Casimir inequalities for a spin-(1, 2) Heisenberg strip with two sites, one pentagon and one hexagon per cell

Each cell n ∈ ℤ has spins aₙ and bₙ of lengths 1 and 2 (ħ = 1), and

H = Σₙ [aₙ·bₙ + bₙ·aₙ₊₁ + aₙ·aₙ₊₂].

Bound the ground-state energy per cell, e, in exact rationals by adding angular momenta.

Bounds and percentage ranges are rounded outwards (lower ends down, upper ends up), but a fraction's decimal after ≈ is rounded to the nearest. The gap and percentages come from the printed bounds.

Averaged over n, let x = ⟨aₙ·bₙ + bₙ·aₙ₊₁⟩/2 and y = ⟨aₙ·aₙ₊₂⟩, so that e = 2x + y. A block here is two groups of spins, with one coupling inside each and one between them. The pairs in a group of total length A add up to [A(A + 1) − Σs(s + 1)]/2, and groups of lengths A ≥ B have a scalar product in [−B(A + 1), AB]. A block's lowest level, averaged over its images under the lattice's symmetries, is a linear inequality on the means, and a linear program combines these.

Single bonds give x ≥ −3 and y ≥ −2, so e ≥ −6 − 2 = −8.

Blocks of three spins:
- a₂·(b₁ + b₂) ≥ −1×(4 + 1), so x ≥ −5/2 (the last optimum had −3).
- a₁·(b₁ + a₃) ≥ −1×(3 + 1), so x + y ≥ −4 (was −5).
Then e = x + (x + y) ≥ −5/2 − 4 = −13/2 = −6.5. An optimal point is x = −5/2, y = −3/2.

Blocks of four spins:
- a₃·(a₁ + b₂ + b₃) ≥ −1×(5 + 1), so 2x + y ≥ −6 (was −13/2).
Then e = (2x + y) ≥ −6. An optimal point is x = −7/3, y = −4/3. Such blocks of five or six gain nothing in x and y alone.

Bring in the uncoupled p = ⟨bₙ·bₙ₊₁⟩, q = ⟨aₙ·bₙ₊₁ + bₙ·aₙ₊₂⟩/2 and r = ⟨aₙ·bₙ₊₂ + bₙ·aₙ₊₃⟩/2, which must cancel in the end:
- With a₁ + b₂ + b₃ of length 0, 1, 2, 3, 4 or 5, 5 a₃·(a₁ + b₂ + b₃) + a₁·b₂ + a₁·b₃ + b₂·b₃ is at least −7, −16, −19, −21, −22 or −22, so 10x + 5y + p + q + r ≥ −22.
- With a₁ + b₁ of length 1, 2 or 3, −b₂·(a₁ + b₁) + a₁·b₁ is at least −2 − 3 = −5, −4 − 1 = −5 or −6 + 2 = −4, so x − p − q ≥ −5.
- a₃·(a₁ + a₅) ≥ −1×(2 + 1), so y ≥ −3/2.
- a₁·b₃ ≤ 1×2, so r ≤ 2.
Then e = (2/11)(10x + 5y + p + q + r) + (2/11)(x − p − q) + (1/11)y − (2/11)r ≥ −4 − 10/11 − 3/22 − 4/11 = −119/22 ≈ −5.4091. An optimal point is x = −43/22, y = −3/2, p = 103/44, q = 31/44, r = 2.

Bring in the uncoupled t = ⟨aₙ·aₙ₊₄⟩, which must cancel in the end:
- With a₁ + b₁ and b₂ + a₃ of lengths (1, 1), (1, 2), (1, 3), (2, 1), (2, 2), (2, 3), (3, 1), (3, 2) or (3, 3), −5 (a₁ + b₁)·(b₂ + a₃) + 3 a₁·b₁ + 5 b₂·a₃ is at least −29, −24, −14, −28, −28, −23, −24, −29 or −29, so 8x − 5y − 5p − 10q ≥ −29.
- With a₁ + b₂ + b₃ + a₅ of length 0, 1, 2, 3, 4, 5 or 6, 6 a₃·(a₁ + b₂ + b₃ + a₅) + a₁·b₂ + a₁·b₃ + a₁·a₅ + b₂·b₃ + b₂·a₅ + b₃·a₅ is at least −8, −19, −23, −26, −28, −29 or −29, so 12x + 12y + p + 2q + 2r + t ≥ −29.
- With b₁ + b₂ of length 0, 1, 2, 3 or 4, 4 a₂·(b₁ + b₂) + b₁·b₂ is at least −6, −13, −15, −16 or −16, so 8x + p ≥ −16.
- With a₁ + b₂ and b₃ + a₅ of lengths (1, 1), (1, 2), (1, 3), (2, 1), (2, 2), (2, 3), (3, 1), (3, 2) or (3, 3), −5 (a₁ + b₂)·(b₃ + a₅) + 3 a₁·b₂ + 5 b₃·a₅ is at least −29, −24, −14, −28, −28, −23, −24, −29 or −29, so −5p + 8q − 10r − 5t ≥ −29.
- With a₁ + b₂ of length 1, 2 or 3, −3 a₅·(a₁ + b₂) + a₁·b₂ is at least −3 − 3 = −6, −6 − 1 = −7 or −9 + 2 = −7, so q − 3r − 3t ≥ −7.
Then e = (55/2027)(8x − 5y − 5p − 10q) + (1151/12162)(12x + 12y + p + 2q + 2r + t) + (164/2027)(8x + p) + (97/12162)(−5p + 8q − 10r − 5t) + (37/2027)(q − 3r − 3t) − (111/2027)r ≥ −1595/2027 − 33379/12162 − 2624/2027 − 2813/12162 − 259/2027 − 222/2027 = −10732/2027 ≈ −5.2945. An optimal point is x = −9147/4054, y = −1585/2027, p = 4156/2027, q = 934/2027, r = 2, t = 987/2027.

All two-group blocks of up to six among nine consecutive spins (ordered a₁, b₁, a₂, …), with 12 unknowns, give e ≥ −5.2642 from 9 inequalities, a separate certificate that is not printed. The uncoupled p, q, r and t were picked with hindsight, by trying subsets of the means in this program's certificate.

From above, take products of blocks in which two groups at full length are coupled to their least total spin. The projection theorem gives the moments, and a bond between blocks has their product. Periods of 1, 2, 3 and 4 cells were searched.
- Single spins, repeated every cell: point a₁ up and b₁ down. Then x = −2 and y = 1, so e ≤ −3.
- Pairs, repeated every cell: couple b₁ with a₁ to total spin 1, pointing up, so that ⟨a₁·b₁⟩ = −3, ⟨bᶻ₁⟩ = 3/2 and ⟨aᶻ₁⟩ = −1/2. Then x = (−3 − 3/4)/2 = −15/8 and y = 1/4, so e ≤ −7/2 = −3.5.
- Up to five spins, repeated every two cells: couple b₁ + b₂ (spin 4) with a₁ + a₂ (spin 2) to total spin 2, pointing up, so that, for example, ⟨a₁·b₁⟩ = −5/2, ⟨bᶻ₁⟩ = 5/3 and ⟨aᶻ₁⟩ = −2/3. Then x = (−3×5/2 − 10/9)/4 = −155/72 and y = 4/9, so e ≤ −139/36 ≈ −3.8611.

Numerically, locally translation-invariant density matrices on 6 spins certify e ≥ −5.089 (1 s for the best cluster tried), and a matrix-product state of bond dimension 32 certifies e ≤ −4.813 (2 s). The gap between the rational bounds −5.2642 (from all two-group blocks) and −139/36 is 1.40, about 29% of |e| ≈ 4.813. By the numerical bounds, the rational lower bound's own error is 12 to 33% of that gap.

The matrix-product state has x = −2.142, y = −0.529, p = 1.850, q = 0.089, r = 1.413 and t = −0.243 (uncertified). Its excess over −10732/2027, which includes its own error, is the sum of each inequality's slack times its multiplier:

inequality | slack | multiplier | product
8x − 5y − 5p − 10q ≥ −29 | 4.369 | 55/2027 | 0.119
12x + 12y + p + 2q + 2r + t ≥ −29 | 1.559 | 1151/12162 | 0.148
8x + p ≥ −16 | 0.714 | 164/2027 | 0.058
−5p + 8q − 10r − 5t ≥ −29 | 7.547 | 97/12162 | 0.060
q − 3r − 3t ≥ −7 | 3.579 | 37/2027 | 0.065
r ≤ 2 | 0.587 | 111/2027 | 0.032

These products, from the rounded means, add up to 0.482.

With coupling J on the y bonds, e = 2x + Jy. Keep to coupled pairs. Other blocks then matter too:
- a₃·(a₁ + b₂ + b₃ + a₅) ≥ −1×(6 + 1), so x + y ≥ −7/2.

J | optimal x, y | e ≥
0 to 2 | −5/2, −1 | −5 − J
2 to 4 | −2, −3/2 | −4 − (3/2)J